Casimir bounds for Fe₁₂ as a pair of 6-rings joined by one bond

Sites 1, 2, 4, 6, 7, 8, 10, 12 are Fe³⁺ (s = 5/2); sites 3, 5, 9, 11 are Fe²⁺ (s = 2). H = Σ J Sᵢ·Sⱼ over 13 bonds (model values, cm⁻¹):
J = 50 on 1–2, 1–6, 7–8, 7–12
J = 30 on 1–7
J = 10 on 2–3, 3–4, 4–5, 5–6, 8–9, 9–10, 10–11, 11–12
Bound E₀, the lowest of its 1.0×10⁹ energies, by splitting H into solvable pieces.

Bounds, including those in the coupled state's steps, are rounded outwards (lower ones down, upper ones up). Gaps, the slack and its shares come from the printed numbers.

If H is a sum of pieces, E₀ is at least the sum of their lowest eigenvalues. S(A) sums the spins on the sites A, so S(A)² = Σ s(s+1) + 2Σ Sᵢ·Sⱼ. Two such spins of sizes a and b, coupled to c (written a ⊗ b → c), have S(A)·S(B) = [c(c+1) − a(a+1) − b(b+1)]/2. Images are under the 8 symmetries generated by (8 12)(9 11), (2 6)(3 5) and (1 7)(2 8)(3 9)(4 10)(5 11)(6 12).

Minimizing each bond, E₀ ≥ −4×50×(5/2)×(5/2 + 1) − 30×(5/2)×(5/2 + 1) − 8×10×2×(5/2 + 1) = −2572.5. That would need S₁·S(2,6,7) = −3×8.75 = −26.25, below its minimum −21.25.

A star is a site with some of its neighbours. A linear program shares the couplings among stars:
  15 S₁·S(2,6,7) ≥ −15×(5/2)×(15/2 + 1) = −318.75; likewise S₇·S(1,8,12)
  35 S₁·S(2,6) ≥ −35×(5/2)×(5 + 1) = −525; likewise S₇·S(8,12)
  10 S₃·S(2,4) ≥ −10×2×(5 + 1) = −120; likewise S₅·S(4,6), S₉·S(8,10) and S₁₁·S(10,12)
Pairs in several pieces get their full J: 35 + 15 = 50 on 1–2; 2×15 = 30 on 1–7 (and pairs equivalent by symmetry). So E₀ ≥ −2×318.75 − 2×525 − 4×120 = −2167.5.

Any state's mean energy bounds E₀ from above. A collinear state with 2, 4, 6, 7, 9, 11 down satisfies every bond and gives −4×312.5 − 187.5 − 8×50 = −1837.5. In a coupled state Sᵢ acts as gᵢS(A) (projection theorem), with g = 1 at first. Joining A to B adds the energy K times the product S(A)·S(B), where K = Σ J gᵢgⱼ over the bonds between them:
  Align S(2,6) to 5: g = 1/2.
  Align S(3,5) to 4: g = 1/2.
  Align S(8,12) to 5: g = 1/2.
  Align S(9,11) to 4: g = 1/2.
  S₇ with S(8,12), 5/2 ⊗ 5 → 5/2: product (8.75 − 8.75 − 30)/2 = −15, K = 2×50×(1/2) = 50, energy −750; g scales by (8.75 − 15)/8.75 = −5/7 and 12/7.
  S(3,5) with S₄, 4 ⊗ 5/2 → 3/2: product (3.75 − 20 − 8.75)/2 = −12.5, K = 2×10×(1/2) = 10, energy −125; g scales by (20 − 12.5)/3.75 = 2 and −1.
  S₁ with S(2,6), 5/2 ⊗ 5 → 5/2: product (8.75 − 8.75 − 30)/2 = −15, K = 2×50×(1/2) = 50, energy −750; g scales by (8.75 − 15)/8.75 = −5/7 and 12/7.
  S(3,4,5) with S(7,8,12), 3/2 ⊗ 5/2 → 4: product (20 − 3.75 − 8.75)/2 = 3.75, K = 0, energy 0; g scales by (3.75 + 3.75)/20 = 3/8 and 5/8.
  S(9,11) with S₁₀, 4 ⊗ 5/2 → 3/2: product (3.75 − 20 − 8.75)/2 = −12.5, K = 2×10×(1/2) = 10, energy −125; g scales by (20 − 12.5)/3.75 = 2 and −1.
  S(1,2,6) with S(9,10,11), 5/2 ⊗ 3/2 → 4: product (20 − 8.75 − 3.75)/2 = 3.75, K = 0, energy 0; g scales by (8.75 + 3.75)/20 = 5/8 and 3/8.
  S(1,2,6,9,10,11) with S(3,4,5,7,8,12), 4 ⊗ 4 → 0: product (0 − 20 − 20)/2 = −20, K = 30×(−25/56)×(−25/56) + 4×10×(3/8)×(15/28) > 14.014, energy < −280.2.
So E₀ ≤ −2×750 − 2×125 − 280.2 = −2030.2, with S = 0.

method | certified E₀ | relative gap to −2096.3
13 bonds | ≥ −2572.5 | 23%
+ 18 stars | ≥ −2167.5 | 3.4%
+ mixtures of S(A)², S(B)², S(A)·S(B) on pairs, ≤ 6 connected sites, stars or bicliques (0.1 s) | ≥ −2167.5 | 3.4%
SDP, ⟨O†O⟩ ≥ 0 for O linear in the spins (19 moments, <0.1 s) | ≥ −2592.2 | 24%
SDP, O quadratic (441 moments, 0.6 s) | ≥ −2099.5 | 0.15%
collinear | ≤ −1837.5 | 12%
coupled | ≤ −2030.2 | 3.2%
matrix-product state (80 multiplets kept, S = 0, 2 s) | ≤ −2096.3 | 0

Uncertified ⟨Sᵢ·Sⱼ⟩, averaged over images, in the matrix-product state (coupled state in brackets): −7.33 (−7.50) on 1–2, −5.83 (−3.99) on 1–7, −5.33 (−4.02) on 2–3, −6.08 (−6.25) on 3–4. The last split's slack, −2096.3 + 2167.5 = 71.2, divides among its pieces by how far their means in that state (from unrounded correlations) exceed their minima:
piece | mean | minimum | share with images
35 S₁·S(2,6) | −512.9 | −525 | 34%
10 S₃·S(2,4) | −114.06 | −120 | 33%
15 S₁·S(2,6,7) | −307.2 | −318.75 | 32%
Rounding makes the shares total 99%.